Sharing out the kinetic energy in H₆⁵⁺ as a piece of the body-centred cubic lattice

Nuclei 1–6, each of charge 1, are fixed at (0,0,0), (0,2,0), (1,1,1), (2,2,0), (3,1,1) and (3,3,1), in units of 1.5/√3. An electron in ℝ³, at distances r₁, …, r₆ from them, has H = −½Δ − 1/r₁ − … − 1/r₆ in atomic units. How well do fragments of fewer than 6 nuclei bound its ground energy E from below?

Bounds are rounded outwards (lower ones down, upper ones up). Gaps, and the percentages of them closed, come from the printed bounds.

The point group Ci makes the sites within {1,6}, {2,5} and {3,4} equivalent. The distances are
site | to 1 | to 2 | to 3 | to 4 | to 5 | to 6
1 | 0 | 1.73 | 1.5 | 2.45 | 2.87 | 3.77
2 | 1.73 | 0 | 1.5 | 1.73 | 2.87 | 2.87
3 | 1.5 | 1.5 | 0 | 1.5 | 1.73 | 2.45

If H is an average of Hamiltonians with charges on fewer sites, E is at least the average of their ground energies, since H's ground state is a trial state for each of these fragments. If each fragment's weight is shared among its images under Ci, it's enough to match the total charges 2 on {1,6}, 2 on {2,5} and 2 on {3,4}. Single atoms do best with charge 6 each and the weights 1/3, 1/3 and 1/3, which gives E ≥ −18. For more sites, a search with linear programs picks weights, and charges in steps of 0.5. Beyond pairs it skips some sets of sites, favouring the most spread out. Pairs are certified in spheroidal coordinates, larger fragments by Birman–Schwinger.

With nearest-neighbour pairs:
−½Δ − 4/r₁ − 2/r₃ (sites 1.5 apart) ≥ −9.342, weight 1/2
−½Δ − 4/r₂ − 2/r₃ (sites 1.5 apart) ≥ −9.342, weight 1/2
The charges add up: (1/2)(4) = 2 on {1,6}; (1/2)(4) = 2 on {2,5}; (1/2)(2) + (1/2)(2) = 2 on {3,4}. So E ≥ −(1/2)(9.342) − (1/2)(9.342) ≥ −9.342.

With all pairs:
−½Δ − 3/r₁ − 3/r₄ (sites 2.45 apart) ≥ −5.764, weight 2/3
−½Δ − 3/r₂ − 3/r₅ (sites 2.87 apart) ≥ −5.559, weight 1/3
The charges add up: (2/3)(3) = 2 on {1,6}; (1/3)(6) = 2 on {2,5}; (2/3)(3) = 2 on {3,4}. So E ≥ −(2/3)(5.764) − (1/3)(5.559) ≥ −5.696.

With triples:
−½Δ − 2/r₁ − 1.5/r₃ − 2/r₄ (sites 1.5, 2.45, 1.5 apart) ≥ −4.209, weight 5/48
−½Δ − 2/r₁ − 1.5/r₄ − 1.5/r₅ (sites 2.45, 2.87, 1.5 apart) ≥ −3.255, weight 1/6
−½Δ − 2.5/r₁ − 2/r₄ − 2/r₅ ≥ −4.738, weight 7/12
−½Δ − 2/r₂ − 1.5/r₃ − 2/r₅ (sites 1.5, 2.87, 1.73 apart) ≥ −3.978, weight 7/48
The charges add up: (5/48)(2) + (1/6)(2) + (7/12)(2.5) = 2 on {1,6}; (1/6)(1.5) + (7/12)(2) + (7/48)(4) = 2 on {2,5}; (5/48)(3.5) + (1/6)(1.5) + (7/12)(2) + (7/48)(1.5) = 2 on {3,4}. So E ≥ −(5/48)(4.209) − (1/6)(3.255) − (7/12)(4.738) − (7/48)(3.978) ≥ −4.325.

With quadruples:
−½Δ − 1.5/r₁ − 1.5/r₂ − 1.5/r₄ − 1.5/r₅ (sites 1.73, 2.45, 2.87, 1.73, 2.87, 1.5 apart) ≥ −3.833, weight 2/3
−½Δ − 1.5/r₁ − 1.5/r₃ − 1.5/r₄ − 1.5/r₆ (sites 1.5, 2.45, 3.77, 1.5, 2.45, 1.5 apart) ≥ −4.008, weight 1/3
The charges add up: (2/3)(1.5) + (1/3)(3) = 2 on {1,6}; (2/3)(3) = 2 on {2,5}; (2/3)(1.5) + (1/3)(3) = 2 on {3,4}. So E ≥ −(2/3)(3.833) − (1/3)(4.008) ≥ −3.892.

All 6 nuclei together, with 10 Sturmian shells each, give −3.6598 ≤ E ≤ −3.6528 in 2.1 s. Gaps are measured from −3.6528.
fragments | site sets tried | lower | gap/(−E) | previous gap closed | added time
atoms | 3 | −18 | 393% | – | –
nearest-neighbour pairs | 3 | −9.342 | 156% | 60% | 0.3 s
all pairs | 9 | −5.696 | 56% | 64% | 0.3 s
triples | 8 | −4.325 | 18% | 67% | 19 s
quadruples | 8 | −3.892 | 6.5% | 64% | 12 s

By weight, the chosen pairs are 2.59 apart, against 2.11 over all 15 pairs. Searching again without one pair and its equivalents takes −5.696 to −5.916 for {2,5} and −5.888 for {1,4}. The pair bound lets each fragment choose its own state, with these uncertified moments:
state | ⟨−½Δ⟩ | ⟨1/r⟩ at 1,6 | ⟨1/r⟩ at 2,5 | ⟨1/r⟩ at 3,4
{1,4}, charges 3, 3 | 4.32 | 1.68 | – | 1.68
{2,5}, charges 3, 3 | 4.42 | – | 1.66 | –
all 6 | 0.88 | 0.557 | 0.702 | 1.01
On average they pay 4.35 of kinetic energy for 10.0 of attraction, where the real state pays 0.88 for 4.5.

The nuclei repel by at least 7.768, so the −5.696 from all pairs, unlike the atoms' bound, puts this geometry above −0.5, the energy of hydrogen and 5 distant bare nuclei.